The order of the low levels of two electrons on five charges 1/2 (line, R = 3 bohr)

Two electrons move in the continuum around fixed point charges: X(1), X(2), X(3), X(4) and X(5) lie on a line in that order, with spacing R, where R = 3. In atomic units Ĥ = h₁ + h₂ + 1/r₁₂, with h = −∇²/2 − (1/2)/r_X(1) − (1/2)/r_X(2) − (1/2)/r_X(3) − (1/2)/r_X(4) − (1/2)/r_X(5). Energies omit the Coulomb energy among the centres, 4·(1/4)/3 + 3·(1/4)/6 + 2·(1/4)/9 + (1/4)/12 ≈ 0.535. The point group is D∞h, of whose rotations about the z axis only multiples of 45° are used to sort the states. Levels are numbered 1¹Σg⁺, 2¹Σg⁺, … in each sector. How much of their order can be proved?

Bounds are rounded outwards (lower ones down, upper ones up). Gaps come from the printed numbers.

The states of h below −0.153 are counted by the eigenvalues above 1 of its Birman–Schwinger kernel. Expanding that in 1425 Sturmians, with a bound on the rest, shows that eigenvalue number 27 is at most 0.971, so there are only 26: 6×σg + 4×σu + 3×πu + 2×πg + δg + δu + φu. Gaussian orbitals |i⟩ approximate those, and δg + 3×σu + πu + 2×σg + πg more allow for correlation. Bounds on their residuals prove h ≥ Σ eᵢ|i⟩⟨i| − 0.153(1 − P), where P projects on all 37. These are the main ones used below, with their radius about the centre of charge, their mean inverse distance from each kind of centre (which shows where they sit) and their e:

orbital | √⟨r²⟩ | ⟨1/r_X(1)⟩ | ⟨1/r_X(2)⟩ | ⟨1/r_X(3)⟩ | e
1σg | 3.04 | 0.19 | 0.37 | 0.52 | −0.6330
1σu | 4.43 | 0.26 | 0.39 | 0.27 | −0.5487
2σg | 5.29 | 0.31 | 0.27 | 0.33 | −0.4529
1πu | 4.67 | 0.16 | 0.23 | 0.27 | −0.3579
2σu | 6.2 | 0.30 | 0.26 | 0.23 | −0.3480

Without repulsion a configuration has its bare energy, the sum of its e. A state with an electron outside P is only known to lie above −0.6330 − 0.153 = −0.7860, a ceiling on every bound from these orbitals. Bazley's projection restores part of the repulsion: by Cauchy–Schwarz, 1/r₁₂ is at least the operator that is (Q r₁₂ Q)⁻¹ on a set Q of configurations and 0 elsewhere, so that replacement lowers every level. Here Q holds all 1369 products, and the true Ĥ in the same space gives upper bounds (34 s). Each gap is relative to the level's distance below the one-electron ion at −0.633.

level | leading configuration (uncertified) | its bare energy | lower | upper | gap
1¹Σg⁺ | (1σg)² 60% | −0.6330 − 0.6330 = −1.2660 | −1.024 | −1.021 | 0.77%
1³Σu⁺ | 1σg 1σu 90% | −0.6330 − 0.5487 = −1.1817 | −1.013 | −1.011 | 0.53%
1¹Σu⁺ | 1σg 1σu 63% | −0.6330 − 0.5487 = −1.1817 | −0.926 | −0.922 | 1.4%
1³Σg⁺ | 1σg 2σg 89% | −0.6330 − 0.4529 = −1.0859 | −0.909 | −0.907 | 0.73%
2¹Σg⁺ | (1σu)² 29% | −0.5487 − 0.5487 = −1.0974 | −0.891 | −0.884 | 2.8%
2³Σu⁺ | 1σu 2σg 74% | −0.5487 − 0.4529 = −1.0016 | −0.845 | −0.842 | 1.4%
3¹Σg⁺ | 1σg 2σg 37% | −0.6330 − 0.4529 = −1.0859 | −0.828 | −0.823 | 2.6%
1³Πu | 1σg 1πu 81% | −0.6330 − 0.3579 = −0.9909 | −0.809 | −0.806 | 1.7%
3³Σu⁺ | 1σg 2σu 78% | −0.6330 − 0.3480 = −0.9810 | −0.809 | −0.806 | 1.7%

The same calculation puts every other level at −0.794 or above, so exactly 4·1 + 4·3 + 1·6 = 22 states lie lower, counting each level's spin and spatial degeneracy. The proved order is 1¹Σg⁺ < 1³Σu⁺ < 1¹Σu⁺ < 1³Σg⁺ < 2¹Σg⁺ < 2³Σu⁺ < 3¹Σg⁺ < {1³Πu, 3³Σu⁺}, with overlapping enclosures in braces.

Separate Temple–Lehmann bounds with correlated Gaussians narrow 1¹Σg⁺ to [−1.0220067, −1.0219960], 1³Σu⁺ to [−1.01133847, −1.01133531] and 1¹Σu⁺ to [−0.9228068, −0.9227945].

Where one configuration makes up at least half of both a triplet and a singlet of the same symmetry, the best of these enclosures test Hund's rule. The means are those of the pure configuration in each spin:

configuration | levels | ⟨r₁₂⟩ | ⟨1/r₁₂⟩ | singlet − triplet | lower level
1σg 1σu | 1³Σu⁺, 1¹Σu⁺ | 6.01, 3.73 | 0.193, 0.359 | [0.08852851, 0.08854397] | triplet